Three-index conditions on a few orbitals: phosphinine (C₅H₅P), (10e, 10o)

The model geometry is planar C2v, with these bond lengths in Å: C1–C2, C1–C5 1.39; C2–C3, C4–C5 1.38; C3–P, C4–P 1.73; C1–H1 1.08; C2–H2, C5–H5 1.08; C3–H3, C4–H4 1.08. Angles: C5–C1–C2 122°, C3–C2–C1 123°, H2–C2–C1 118°, H3–C3–C2 118°. H is the Coulomb Hamiltonian of 10 electrons in the 10 natural orbitals of a ¹A₁ CASSCF/6-31G solution, with 20 inner orbitals (12 a₁, 1 b₁, 7 b₂) kept full. This finite model is defined by its integrals in double precision, and its lower bounds say nothing about the continuum.

Orbitals (C2v labels; main atomic weights):
1 (a₁): σ(C–P); P 3p 53%, C3/C4 2p 33%
2 (b₂): σ(C–P); C3/C4 2p 45%, P 3p 37%
3 (b₁): π(C–C, C–P); C2/C5 2p 37%, C3/C4 2p 31%, C1 2p 19%
4 (a₂): π(C2–C3, C4–C5); C3/C4 2p 52%, C2/C5 2p 48%
5 (b₁): π(C–C, C–P); P 3p 40%, C1 2p 30%, C3/C4 2p 17%
6 (b₁): π*(C–C, C–P); P 3p 37%, C1 2p 30%, C3/C4 2p 23%
7 (a₂): π*(C2–C3, C4–C5); C2/C5 2p 52%, C3/C4 2p 48%
8 (b₁): π*(C–C, C–P); C2/C5 2p 39%, C3/C4 2p 29%, C1 2p 20%
9 (b₂): σ*(C–P); P 3p 57%, C3/C4 2p 23%
10 (a₁): σ*(C–P); P 3p 32%, C3/C4 2p 27%, P 3s 19%

The determinant Φ with occupations |2222200000⟩ lies at −532.8446 hartree. E is H's lowest singlet eigenvalue, in millihartree (mEh) from there, and −E will be called the correlation energy. On which orbitals must T1 and T2′ be imposed to mend the DQG lower bound?

Energy bounds are rounded outwards (lower ones down, upper ones up). The gaps and percentages that follow come from the printed numbers.

⟨H⟩ is linear in the one- and two-electron density matrices (the moments), so its minimum under conditions that every state obeys is a lower bound, here certified in interval arithmetic. The minimizing moments are called the optimum. With annihilators a, occupations n = a†a and their total N, ⟨B†B⟩ ≥ 0 for any linear combination B of monomials aa (D), a†a† (Q) or a†a (G). For aaa (T1) or a†aa (T2), the three-electron terms cancel in ⟨B†B + BB†⟩ ≥ 0. T2′ is ⟨B†B + CC†⟩ ≥ 0, where C is of type a†aa and B adds single annihilators to it. The moments are spin-invariant, and obey the sum rules ⟨X(N − 10)⟩ = ⟨XS_z⟩ = 0 for X = 1 or a†a.

Full CI (4,956 ¹A₁ functions) gives a state Ψ with the leading weights |2222200000⟩ 0.855, |2221111000⟩ 0.028, |2222020000⟩ 0.023, |2220202000⟩ 0.019, |2211201100⟩ 0.013, |2212110100⟩ 0.012 and occupations 1.978, 1.971, 1.954, 1.898, 1.892, 0.111, 0.101, 0.043, 0.025, 0.025. Ψ proves E ≤ −127.656 and is numerically exact, so a lower bound's gap to that is its own slack. DQG gives E ≥ −152.2 in 0.6 s, a gap of 24.544 mEh, or 19% of the correlation energy.

Restricted to k orbitals, T1 and T2′ are matrices with one row for each operator, or k(2k² − k + 1) spin-adapted rows. The DQG optimum, with (uncertified) occupations 1.970, 1.965, 1.944, 1.887, 1.878, 0.124, 0.113, 0.053, 0.034, 0.031, violates them by over 10⁻⁵ on 5 of the 45 pairs, 69 of the 120 triples and 198 of the 210 quadruples of orbitals. An eigenvalue is the least value of a condition's mean square over B with coefficients of norm 1. Each line below adds the conditions on one of the most violated sets to DQG, or on all sets of a size at once, as separate matrices.
orbitals | rows | lowest eigenvalue | E ≥ | DQG gap closed
{2,8} | 14 | −0.0029 | −152.2 | 0%
{2,6} | 14 | −0.0020 | −152.2 | 0%
{3,4,6} | 48 | −0.010 | −151.9 | 1.2%
{5,7,8} | 48 | −0.010 | −151.7 | 2.0%
{3,5,7} | 48 | −0.0087 | −151.9 | 1.2%
{3,5,6,8} | 116 | −0.015 | −150.6 | 6.5%
{3,4,7,8} | 116 | −0.015 | −151.3 | 3.7%
{4,5,6,7} | 116 | −0.014 | −151.7 | 2.0%
{3,4,6,8} | 116 | −0.012 | −151.4 | 3.3%
all pairs | 630 | – | −152.2 | 0%
all triples | 5760 | – | −151.0 | 4.9%

Now grow the best of those quadruples, 3, 5 [π(C–C, C–P)] and 6, 8 [π*(C–C, C–P)], by adding each time the orbital that exposes the lowest eigenvalue. The DQG optimum violates T1 on the set. Take B₁ = a₅↑a₃↓a₃↑, B₂ = a₈↓a₈↑a₅↑ and B₃ = a₆↓a₆↑a₅↑ (braces are anticommutators).
rounded mean of | Ψ | DQG
{B₁†, B₁} = n₃↑n₃↓n₅↑ + (1−n₃↑)(1−n₃↓)(1−n₅↑) = 1 − n₃↑ − n₃↓ − n₅↑ + n₃↑n₃↓ + n₃↑n₅↑ + n₃↓n₅↑ | 0.9154 | 0.9301
{B₂†, B₂} = n₅↑n₈↑n₈↓ + (1−n₅↑)(1−n₈↑)(1−n₈↓) | 0.0472 | 0.0401
{B₃†, B₃} = n₅↑n₆↑n₆↓ + (1−n₅↑)(1−n₆↑)(1−n₆↓) | 0.0075 | 0.0046
{B₁†, B₂} = [n₅↑ + (1−n₅↑)]a†₃↑a†₃↓a₈↓a₈↑ = a†₃↑a†₃↓a₈↓a₈↑ | −0.0450 | −0.0208
{B₁†, B₃} = [n₅↑ + (1−n₅↑)]a†₃↑a†₃↓a₆↓a₆↑ = a†₃↑a†₃↓a₆↓a₆↑ | −0.0373 | −0.0718
{B₂†, B₃} = [n₅↑ + (1−n₅↑)]a†₈↑a†₈↓a₆↓a₆↑ = a†₈↑a†₈↓a₆↓a₆↑ | 0.0073 | 0.0131
For B = B₁ − 2B₂ + 9B₃, the last column gives ⟨B†B + BB†⟩ = 0.9301 + 4×0.0401 + 81×0.0046 + 4×0.0208 − 18×0.0718 − 36×0.0131 = −0.2177, against 0.9575 in Ψ.
The DQG optimum violates T2′ on the set. Take B₁ = a†₃↓a₈↓a₈↑, B₂ = a†₃↓a₆↓a₆↑ and B₃ = a†₃↓a₅↓a₅↑.
rounded mean of | Ψ | DQG
{B₁†, B₁} = (1−n₃↓)n₈↑n₈↓ + n₃↓(1−n₈↑)(1−n₈↓) = n₃↓ − n₃↓n₈↑ − n₃↓n₈↓ + n₈↑n₈↓ | 0.9586 | 0.9616
{B₂†, B₂} = (1−n₃↓)n₆↑n₆↓ + n₃↓(1−n₆↑)(1−n₆↓) | 0.9080 | 0.9200
{B₃†, B₃} = (1−n₃↓)n₅↑n₅↓ + n₃↓(1−n₅↑)(1−n₅↓) | 0.0416 | 0.0304
{B₁†, B₂} = [(1−n₃↓) + n₃↓]a†₈↑a†₈↓a₆↓a₆↑ = a†₈↑a†₈↓a₆↓a₆↑ | 0.0073 | 0.0131
{B₁†, B₃} = [(1−n₃↓) + n₃↓]a†₈↑a†₈↓a₅↓a₅↑ = a†₈↑a†₈↓a₅↓a₅↑ | −0.0282 | −0.0562
{B₂†, B₃} = [(1−n₃↓) + n₃↓]a†₆↑a†₆↓a₅↓a₅↑ = a†₆↑a†₆↓a₅↓a₅↑ | −0.1509 | −0.1597
For B = B₁ + 3B₂ + 17B₃, the last column gives ⟨B†B + BB†⟩ = 0.9616 + 9×0.9200 + 289×0.0304 + 6×0.0131 − 34×0.0562 − 102×0.1597 = −0.0944, against 4.8462 in Ψ. With 116 rows on {3,5,6,8} (0.6 s), E ≥ −150.6: 6.5% of the DQG gap is closed.

Adding orbital 1, 2, 4, 7, 9 or 10 would expose an eigenvalue of −0.0030, −0.0068, −0.010, −0.0098, −0.0045 or −0.0065, so 4 [π(C2–C3, C4–C5)] is next. The previous optimum violates T1 on the enlarged set. Take B₁ = a₈↑a₄↓a₄↑, B₂ = a₆↑a₅↑a₃↓ and B₃ = a₈↑a₃↓a₃↑, with {B₁†, B₂} = 0.
rounded mean of | Ψ | optimum
{B₁†, B₁} = n₄↑n₄↓n₈↑ + (1−n₄↑)(1−n₄↓)(1−n₈↑) = 1 − n₄↑ − n₄↓ − n₈↑ + n₄↑n₄↓ + n₄↑n₈↑ + n₄↓n₈↑ | 0.0334 | 0.0270
{B₂†, B₂} = n₃↓n₅↑n₆↑ + (1−n₃↓)(1−n₅↑)(1−n₆↑) | 0.0220 | 0.0201
{B₃†, B₃} = n₃↑n₃↓n₈↑ + (1−n₃↑)(1−n₃↓)(1−n₈↑) | 0.0083 | 0.0091
{B₁†, B₃} = [n₈↑ + (1−n₈↑)]a†₄↑a†₄↓a₃↓a₃↑ = a†₄↑a†₄↓a₃↓a₃↑ | 0.0092 | 0.0149
{B₂†, B₃} = −[n₃↓ + (1−n₃↓)]a†₅↑a†₆↑a₈↑a₃↑ = −a†₅↑a†₆↑a₈↑a₃↑ | 0.0053 | 0.0071
For B = B₁ + B₂ − 2B₃, the last column gives ⟨B†B + BB†⟩ = 0.0270 + 0.0201 + 4×0.0091 − 4×0.0149 − 4×0.0071 = −0.0045, against 0.0306 in Ψ.
The previous optimum violates T2′ on the enlarged set. Take B₁ = a†₃↓a₆↑a₄↑ and B₂ = a†₄↓a₆↑a₃↑.
rounded mean of | Ψ | optimum
{B₁†, B₁} = (1−n₃↓)n₄↑n₆↑ + n₃↓(1−n₄↑)(1−n₆↑) = n₃↓ − n₃↓n₄↑ − n₃↓n₆↑ + n₄↑n₆↑ | 0.028 | 0.021
{B₂†, B₂} = n₃↑(1−n₄↓)n₆↑ + (1−n₃↑)n₄↓(1−n₆↑) | 0.010 | 0.005
{B₁†, B₂} = −[n₆↑ + (1−n₆↑)]a†₄↑a†₄↓a₃↓a₃↑ = −a†₄↑a†₄↓a₃↓a₃↑ | −0.009 | −0.015
In the last column the cross term's size exceeds the Cauchy–Schwarz limit √(0.021×0.005) = 0.010. For B = B₁ + 2B₂, ⟨B†B + BB†⟩ = 0.021 + 4×0.005 − 4×0.015 = −0.019, against 0.032 in Ψ. With 230 rows on {3,4,5,6,8} (0.5 s), E ≥ −148.9: 13% of the DQG gap is closed.

Adding orbital 1, 2, 7, 9 or 10 would expose an eigenvalue of −0.0029, −0.0060, −0.017, −0.0045 or −0.0046, so 7 [π*(C2–C3, C4–C5)] is next. The previous optimum violates T1 on the enlarged set. Take B₁ = a₄↑a₃↓a₃↑, B₂ = a₇↓a₆↑a₅↑ and B₃ = a₇↓a₇↑a₄↑, with {B₁†, B₂} = 0.
rounded mean of | Ψ | optimum
{B₁†, B₁} = n₃↑n₃↓n₄↑ + (1−n₃↑)(1−n₃↓)(1−n₄↑) = 1 − n₃↑ − n₃↓ − n₄↑ + n₃↑n₃↓ + n₃↑n₄↑ + n₃↓n₄↑ | 0.9191 | 0.9253
{B₂†, B₂} = n₅↑n₆↑n₇↓ + (1−n₅↑)(1−n₆↑)(1−n₇↓) | 0.0257 | 0.0258
{B₃†, B₃} = n₄↑n₇↑n₇↓ + (1−n₄↑)(1−n₇↑)(1−n₇↓) | 0.0086 | 0.0038
{B₁†, B₃} = [n₄↑ + (1−n₄↑)]a†₃↑a†₃↓a₇↓a₇↑ = a†₃↑a†₃↓a₇↓a₇↑ | −0.0437 | −0.0610
{B₂†, B₃} = [n₇↓ + (1−n₇↓)]a†₅↑a†₆↑a₇↑a₄↑ = a†₅↑a†₆↑a₇↑a₄↑ | 0.0072 | 0.0093
For B = B₁ − 3B₂ + 10B₃, the last column gives ⟨B†B + BB†⟩ = 0.9253 + 9×0.0258 + 100×0.0038 − 20×0.0610 − 60×0.0093 = −0.2405, against 0.7044 in Ψ.
The previous optimum violates T2′ on the enlarged set. Take B₁ = a†₅↓a₆↑a₅↑, B₂ = a†₅↓a₈↑a₃↑ and B₃ = a†₅↓a₇↑a₄↑.
rounded mean of | Ψ | optimum
{B₁†, B₁} = n₅↑(1−n₅↓)n₆↑ + (1−n₅↑)n₅↓(1−n₆↑) = n₅↓ − n₅↑n₅↓ + n₅↑n₆↑ − n₅↓n₆↑ | 0.0290 | 0.0277
{B₂†, B₂} = n₃↑(1−n₅↓)n₈↑ + (1−n₃↑)n₅↓(1−n₈↑) | 0.0114 | 0.0119
{B₃†, B₃} = n₄↑(1−n₅↓)n₇↑ + (1−n₄↑)n₅↓(1−n₇↑) | 0.0112 | 0.0041
{B₁†, B₂} = [(1−n₅↓) + n₅↓]a†₅↑a†₆↑a₈↑a₃↑ = a†₅↑a†₆↑a₈↑a₃↑ | −0.0053 | −0.0068
{B₁†, B₃} = [(1−n₅↓) + n₅↓]a†₅↑a†₆↑a₇↑a₄↑ = a†₅↑a†₆↑a₇↑a₄↑ | 0.0072 | 0.0093
{B₂†, B₃} = [(1−n₅↓) + n₅↓]a†₃↑a†₈↑a₇↑a₄↑ = a†₃↑a†₈↑a₇↑a₄↑ | 0.0061 | 0.0061
For B = B₁ + B₂ − 2B₃, the last column gives ⟨B†B + BB†⟩ = 0.0277 + 0.0119 + 4×0.0041 − 2×0.0068 − 4×0.0093 − 4×0.0061 = −0.0192, against 0.0214 in Ψ. With 402 rows on {3,4,5,6,7,8} (0.8 s), E ≥ −142.67: 39% of the DQG gap is closed.

Adding orbital 1, 2, 9 or 10 would expose an eigenvalue of −0.0062, −0.010, −0.0071 or −0.0076, so 2 [σ(C–P)] is next. With 644 rows on {2,3,4,5,6,7,8} (1.5 s), E ≥ −142.00: 42% of the DQG gap is closed.

Adding orbital 1, 9 or 10 would expose an eigenvalue of −0.0099, −0.0057 or −0.0057, so 1 [σ(C–P)] is next. With 968 rows on {1,2,3,4,5,6,7,8} (2.9 s), E ≥ −139.65: 51% of the DQG gap is closed.

Adding orbital 9 or 10 would expose an eigenvalue of −0.0066 or −0.011, so 10 [σ*(C–P)] is next. With 1,386 rows on {1,2,3,4,5,6,7,8,10} (6.7 s), E ≥ −136.53: 64% of the DQG gap is closed.

Orbital 9 [σ*(C–P)] comes last. With 1,910 rows on {1,2,3,4,5,6,7,8,9,10} (12 s), E ≥ −129.105: 94% of the DQG gap is closed, and 1.449 mEh (1.1% of the correlation energy) is left.

So 8 of the 10 orbitals, with 51% of the rows, bring 54% of what all 10 gain.